Two-mode Dicke model of 5 + 2 qubits with a direct dipole coupling

Qubits with Pauli matrices X, Y, Z form groups of N = 5 and 2, and Σₛ sums over group s. They couple to two untruncated modes through q = a + a†, q′ = b + b† and yₛ = ΣₛXᵢ/√Nₛ. In units of a's quantum,
H = a†a + 2.25b†b + 0.75Σ₁Zᵢ + 2Σ₂Zᵢ + 0.4qy₁ + 0.6qy₂ + 0.3q′y₂ − 0.1y₂².
Enclose the ground energy E over all spin sectors, and ⟨q²⟩.

Bounds and percentage ranges are rounded outwards (lower ends down, upper ends up), and product states' energies are rounded up. Gaps and percentage errors come from the printed numbers.

With |A|² = A†A, a†a = |a − a†|²/4 + q²/4 − 1/2, so the commuting coordinates x = (q, q′, y₁, y₂) have the potential xᵀKx/4, with K = [1, 0, 0.8, 1.2; 0, 2.25, 0, 0.6; 0.8, 0, 0, 0; 1.2, 0.6, 0, −0.4]. The qubits' splittings are Δ = 1.5, 4. If each group were an oscillator (Holstein–Primakoff), the squared frequencies would be the eigenvalues of diag(1, 2.25, 1.5, 4)(K + diag(0, 0, 1.5, 4)), so z⁴ − 22.7125z³ + 128.443125z² − 209.381625z + 24.2514 = 0 and z ≈ 0.125, 2.68, 4.78, 15.1. The unrounded roots estimate E as (Σ√z − 8.75)/2 − 7.75 ≈ −8.0919. A product state with ⟨X⟩ = 0, 0, and each mode in its best Gaussian state, gives E ≤ −7.8500. Ritz's method on 8928 permutation-symmetric states about it gives E ≤ −8.0586, a gain of C ≈ 0.209.

From below, subtract |A|²/4 for one operator A on each mode and each qubit, as if the ground state were a Gaussian in x.
For a: A = (a − a†) + 0.725q − 0.034q′ + 0.386y₁ + 0.274y₂. Its commutator leaves (0.725 − 1)/2 = −0.1375.
For b: A = 1.5(b − b†) − 0.051q + 1.486q′ + 0.008y₁ + 0.153y₂. Its commutator leaves (2.229 − 2.25)/2 = −0.0105.
For a qubit of group 1: A = −icY + 1.258(X − y₁/√5) + (0.452q + 0.006q′ + 1.194y₁ − 0.024y₂)/√5. Its own X has the weight 1.258 + (1.194 − 1.258)/5 = 1.2452, so c = 1.5/1.2452 ≈ 1.20463 makes the commutator supply 0.75Z. In the sum over the group, Σ(X − y/√N)² = N − y² and its cross terms cancel, so the group costs 5(c² + 1.258²)/4 ≤ 3.7922.
For a qubit of group 2: A = −icY + 2.105(X − y₂/√2) + (0.514q + 0.192q′ − 0.039y₁ + 1.981y₂)/√2. Its own X has the weight 2.105 + (1.981 − 2.105)/2 = 2.043, so c = 4/2.043 ≈ 1.95791, and the cost is 2(c² + 2.105²)/4 ≤ 4.1323.
Let W's rows be the linear forms in x that end each A. What is left of K is
K + diag(0, 0, 1.258², 2.105²) − WᵀW = [0.003274, −0.000964, 0.000916, 0.001767; −0.000964, 0.003748, 0.00156, 0.00175; 0.000916, 0.00156, 0.006347, −0.001073; 0.001767, 0.00175, −0.001073, 0.007603].
That is positive semidefinite, with the nonzero pivots 0.0033, 0.0035, 0.0051, 0.0037, so E ≥ −0.1375 − 0.0105 − 3.7922 − 4.1323 = −8.0725.

With more digits, and with parts of W left out:
restriction | lower bound | gap/C | time
no x in the modes' A (adiabatic) | −9.477 | 6.8 | 10 ms
W diagonal | −9.824 | 8.4 | 10 ms
no q or q′ in the qubits' A | −8.528 | 2.2 | 10 ms
no y in the modes' A | −8.148 | 0.43 | 10 ms
no restriction | −8.0668 | 0.039 | 10 ms
The oscillator estimate is too low by 12% to 16% of C.

Re-optimized squares give H + 0.05q² ≥ −7.9818 and H − 0.05q² ≥ −8.2008. Subtracting E ≤ −8.0586 and dividing shows 1.536 ≤ ⟨q²⟩ ≤ 2.844 in the ground state, where a's vacuum has 1.

With one thing changed, and C taken afresh in each row:
change | product state's ⟨X⟩ | its energy | oscillator estimate | E | gap/C
mode–qubit couplings × 0.25 | 0, 0 | −7.850000 | −7.862714 | [−7.861031, −7.861019] | 0.0011
× 0.5 | 0, 0 | −7.85000 | −7.89502 | [−7.89217, −7.89201] | 0.0038
× 0.75 | 0, 0 | −7.8500 | −7.9583 | [−7.9520, −7.9508] | 0.012
× 1.5 | 0.843, 0.834 | −9.326 | unstable | [−9.656, −9.404] | 3.2
× 2 | 0.954, 0.949 | −13.866 | unstable | [−14.124, −13.891] | 9.3
each N × 4 | 0, 0 | −31.1000 | −31.3419 | [−31.3343, −31.3303] | 0.017
each N × 20 | 0, 0 | −155.1000 | −155.3419 | [−155.3403, −155.3392] | 0.0046